A ladder of bounds on the lowest ¹Σ⁺, ³Σ⁺ and ³Π levels of Li₂He⁶⁺ (line with spacings R and 2R, R = 1 bohr)

Two electrons move in the continuum around fixed nuclei: He, Li(1) and Li(2) lie on a line in that order, with spacings R and 2R, where R = 1. In atomic units Ĥ = h₁ + h₂ + 1/r₁₂, with h = −∇²/2 − 2/r_He − 3/r_Li(1) − 3/r_Li(2). Energies omit the nuclear repulsion, 6/1 + 9/2 + 6/3 = 12.5. The point group is C∞v, of whose rotations about the z axis only multiples of 45° are used to sort the states. In each of the sectors ¹Σ⁺ (totally symmetric), ³Σ⁺ and ³Π (transforming like x), the levels are E₀ ≤ E₁ ≤ …, with each multiplet counted once. Enclose E₀.

Bounds are rounded outwards (lower ones and ρ down, upper ones up). Percentage gaps come from the printed numbers.

The simplest bound unites the centres. With the hydrogen-like g_A = −∇²/2 − 8/r_A, h = (1/4)g_He + (3/8)g_Li(1) + (3/8)g_Li(2), so dropping the repulsion and filling each g's shells gives at least −64 for singlets (1s²) and −40 for triplets (1s 2s). The states of h below −1.94 are counted by the eigenvalues above 1 of its Birman–Schwinger kernel. Expanding that in 1518 Sturmians, with a bound on the rest, shows that eigenvalue number 19 is at most 0.974, so there are only 18: 8×σ + 4×π + δ. Gaussian orbitals |i⟩ approximate those, and 3×π + 4×σ more allow for correlation. Bounds on their residuals prove h ≥ Σ eᵢ|i⟩⟨i| − 1.94(1 − P), where P projects on all 28. These are the main ones used below, with their radius about the centre of charge, their mean inverse distance from each kind of centre (which shows where they sit) and their e:

orbital | √⟨r²⟩ | ⟨1/r_He⟩ | ⟨1/r_Li(1)⟩ | ⟨1/r_Li(2)⟩ | e
1σ | 0.836 | 1.15 | 2.92 | 0.49 | −8.085
2σ | 1.55 | 0.35 | 0.53 | 2.96 | −6.699
3σ | 1.51 | 2.09 | 1.24 | 0.42 | −5.248
1π | 1.42 | 0.74 | 0.97 | 0.49 | −3.867
4σ | 1.4 | 0.60 | 1.04 | 0.84 | −3.734
2π | 1.9 | 0.51 | 0.58 | 0.76 | −3.061
3π | 2.4 | 0.58 | 0.59 | 0.47 | −2.296

¹Σ⁺ has 12·13/2 (σ⊗σ) + 7·8/2 (π⊗π) + 1·2/2 (δ⊗δ) = 107 configurations. ³Σ⁺ has 12·11/2 (σ⊗σ) + 7·6/2 (π⊗π) = 87 configurations. ³Π has 12·7 (σ⊗π) + 7·1 (π⊗δ) = 91 configurations. Without repulsion a configuration has its bare energy, the sum of its e. A state with an electron outside P is only known to lie above −8.085 − 1.94 = −10.025, a ceiling on every bound from these orbitals. Bazley's projection restores part of the repulsion: by Cauchy–Schwarz, 1/r₁₂ is at least the operator that is (Q r₁₂ Q)⁻¹ on a set Q of configurations and 0 elsewhere, so that replacement lowers every level.

Alone in Q, a configuration is lifted by 1/⟨r₁₂⟩, which is less than its true ⟨1/r₁₂⟩, while the others stay at their bare energies. The lowest few are:

sector | configuration | bare | ⟨r₁₂⟩ | bare + 1/⟨r₁₂⟩ | ⟨1/r₁₂⟩
¹Σ⁺ | (1σ)² | −8.085 − 8.085 = −16.170 | 0.7471 | −14.83 | 1.83
¹Σ⁺ | 1σ 2σ | −8.085 − 6.699 = −14.784 | 2.121 | −14.31 | 0.515
¹Σ⁺ | (2σ)² | −6.699 − 6.699 = −13.398 | 0.7599 | −12.08 | 1.84
¹Σ⁺ | 1σ 3σ | −8.085 − 5.248 = −13.333 | 1.038 | −12.37 | 1.31
³Σ⁺ | 1σ 2σ | −8.085 − 6.699 = −14.784 | 2.142 | −14.32 | 0.496
³Σ⁺ | 1σ 3σ | −8.085 − 5.248 = −13.333 | 1.264 | −12.54 | 0.910
³Σ⁺ | 2σ 3σ | −6.699 − 5.248 = −11.947 | 2.762 | −11.58 | 0.404
³Σ⁺ | 1σ 4σ | −8.085 − 3.734 = −11.819 | 1.606 | −11.20 | 0.732
³Π | 1σ 1π | −8.085 − 3.867 = −11.952 | 1.423 | −11.25 | 0.834
³Π | 1σ 2π | −8.085 − 3.061 = −11.146 | 2.097 | −10.67 | 0.556
³Π | 2σ 1π | −6.699 − 3.867 = −10.566 | 2.286 | −10.13 | 0.490
³Π | 1σ 3π | −8.085 − 2.296 = −10.381 | 2.216 | −9.93 | 0.562

With Q made of all configurations of the lowest orbitals (12 s in all), each sector's first two levels are bounded as follows:

orbitals | size of Q in ¹Σ⁺ | E₀ ≥ | E₁ ≥ | size of Q in ³Σ⁺ | E₀ ≥ | E₁ ≥ | size of Q in ³Π | E₀ ≥ | E₁ ≥
1 | 1 | −14.832 | −14.784 | 0 | −14.784 | −13.333 | 0 | −11.952 | −11.146
2 | 3 | −14.831 | −14.302 | 1 | −14.318 | −13.333 | 0 | −11.952 | −11.146
3 | 6 | −14.798 | −14.294 | 3 | −14.309 | −12.539 | 0 | −11.952 | −11.146
5 | 7 | −14.790 | −14.294 | 3 | −14.309 | −12.539 | 3 | −11.248 | −11.146
8 | 13 | −14.749 | −14.283 | 7 | −14.305 | −12.525 | 8 | −11.238 | −10.649
12 | 25 | −14.747 | −14.278 | 16 | −14.300 | −12.523 | 14 | −11.234 | −10.648
18 | 47 | −14.728 | −14.277 | 34 | −14.300 | −12.505 | 36 | −11.213 | −10.640
22 | 71 | −14.713 | −14.271 | 55 | −14.295 | −12.487 | 55 | −11.210 | −10.624
28 | 107 | −14.636 | −14.264 | 87 | −14.295 | −12.478 | 91 | −11.187 | −10.616

For a normalized ψ of K symmetrized correlated Gaussians, λ = ⟨Ĥ⟩ is an upper bound and r = (Ĥ − λ)ψ is the residual. If λ < ρ ≤ E₁, then (Ĥ − E₀)(Ĥ − ρ) ≥ 0, which gives Temple's E₀ ≥ λ − ‖r‖²/(ρ − λ). Even with half its kinetic energy, h is certified to stay above −14.4. So with T the electrons' kinetic energy and any s > 0, Ĥ + c ≥ (T + s)/2 for c = 28.8 + s/2. Dividing the product by Ĥ + c discounts the residual's short wavelengths, and gives the weighted bound E₀ ≥ λ − μ(ρ + c)/(ρ − λ) for a certified μ ≥ 2⟨r|(T + s)⁻¹|r⟩. Both norms are rounded up far enough to cover the rounding of λ.

¹Σ⁺ has ρ = −14.264, s = 5 and c = 31.3:

K | λ | ‖r‖² | μ | Temple's bound | weighted bound | seconds
4 | −14.346 | 26.2 | 0.218 | −333.9 | −59.637 | 0.2
8 | −14.433 | 18.6 | 0.0826 | −124.5 | −22.760 | 0.3
16 | −14.478 | 13.5 | 0.0555 | −77.6 | −18.897 | 0.6
32 | −14.504 | 8.87 | 0.0145 | −51.5 | −15.534 | 1.4
64 | −14.510 | 4.31 | 0.00197 | −32.1 | −14.647 | 3.5
128 | −14.5108 | 1.97 | 0.000180 | −22.50 | −14.5233 | 11
256 | −14.51092 | 0.689 | 1.70×10⁻⁵ | −17.31 | −14.51210 | 39

In the last row ρ − λ = 0.24692, so the weighted bound subtracts 1.70×10⁻⁵·17.036/0.24692 ≤ 0.00118.

³Σ⁺ has ρ = −12.478, s = 5 and c = 31.3:

K | λ | ‖r‖² | μ | Temple's bound | weighted bound | seconds
4 | −14.029 | 39.9 | 0.416 | −39.8 | −19.078 | 0.2
8 | −14.215 | 29.7 | 0.133 | −31.4 | −15.657 | 0.5
16 | −14.264 | 14.8 | 0.0254 | −22.56 | −14.532 | 0.9
32 | −14.2751 | 7.59 | 0.00403 | −18.50 | −14.3174 | 2.0
64 | −14.27674 | 2.70 | 0.000478 | −15.78 | −14.28175 | 4.2
128 | −14.276910 | 1.10 | 4.12×10⁻⁵ | −14.889 | −14.277342 | 11
256 | −14.2769233 | 0.503 | 5.16×10⁻⁶ | −14.557 | −14.2769773 | 38

In the last row ρ − λ = 1.7989233, so the weighted bound subtracts 5.16×10⁻⁶·18.822/1.7989233 ≤ 0.0000540.

³Π has ρ = −10.616, s = 10 and c = 33.8 (its Gaussians also reach ³Φ, which Bazley's bound puts above −10.025):

K | λ | ‖r‖² | μ | Temple's bound | weighted bound | seconds
4 | −11.002 | 16.2 | 0.133 | −53.0 | −18.991 | 0.2
8 | −11.105 | 10.8 | 0.0647 | −33.2 | −14.173 | 0.6
16 | −11.145 | 8.50 | 0.0253 | −27.3 | −12.254 | 1.3
32 | −11.158 | 4.56 | 0.00590 | −19.58 | −11.411 | 2.6
64 | −11.1615 | 1.87 | 0.000946 | −14.59 | −11.2018 | 6.3
128 | −11.16197 | 0.772 | 0.000189 | −12.58 | −11.17000 | 18
256 | −11.16203 | 0.480 | 5.05×10⁻⁵ | −12.042 | −11.16418 | 68

In the last row ρ − λ = 0.54603, so the weighted bound subtracts 5.05×10⁻⁵·23.184/0.54603 ≤ 0.00215.

Here are the lower bounds together. In brackets is each one's gap to the best upper bound, relative to the ionization energy (the ion's ground energy, from a separate trial function, less this level's upper bound: −8.077 + 14.510 = 6.433 for ¹Σ⁺, −8.077 + 14.276 = 6.199 for ³Σ⁺, −8.077 + 11.162 = 3.085 for ³Π).

method | ¹Σ⁺ | ³Σ⁺ | ³Π
united centres | −64 (769%) | −40 (415%) | −40 (935%)
bare | −16.170 (26%) | −14.784 (8.2%) | −11.952 (26%)
Bazley, one configuration | −14.832 (5.0%) | −14.318 (0.66%) | −11.250 (2.9%)
Bazley, 28 orbitals | −14.636 (1.9%) | −14.295 (0.29%) | −11.187 (0.81%)
Temple | −17.31 (44%) | −14.557 (4.5%) | −12.042 (29%)
weighted | −14.51210 (0.018%) | −14.2769773 (0.00087%) | −11.16418 (0.070%)
E₀ ∈ | [−14.51210, −14.51092] | [−14.2769773, −14.2769233] | [−11.16418, −11.16203]

³Σ⁺ − ¹Σ⁺ is in [0.2339427, 0.2351767], and the first row whose bound on ³Σ⁺ proves that order is "Bazley, one configuration". ³Π − ¹Σ⁺ is in [3.34674, 3.35007], and the first row whose bound on ³Π proves that order is "bare". Adding 12.5 for the centres puts ¹Σ⁺ above −2.013, at least 6.987 above separated ground-state Li²⁺ + Li²⁺ + He²⁺ (−9/2 − 9/2 = −9). Adding 12.5 for the centres puts ³Σ⁺ above −1.777, at least 7.223 above separated ground-state Li²⁺ + Li²⁺ + He²⁺. The lowest triplet is ³Σ⁺, as the same methods give ³Π ≥ −11.16418 and at least −10.025 in every other sector. The last trial functions have these means, which are not bounds (Σ runs over the electrons, and equivalent centres are averaged):

state | kinetic energy | r₁₂ | 1/r₁₂ | Σ1/r_He | Σ1/r_Li(1) | Σ1/r_Li(2)
¹Σ⁺ | 7.416 | 1.08 | 1.354 | 2.249 | 4.908 | 1.353
³Σ⁺ | 8.873 | 2.18 | 0.487 | 1.523 | 3.407 | 3.456
³Π | 5.853 | 1.64 | 0.725 | 1.808 | 3.688 | 1.020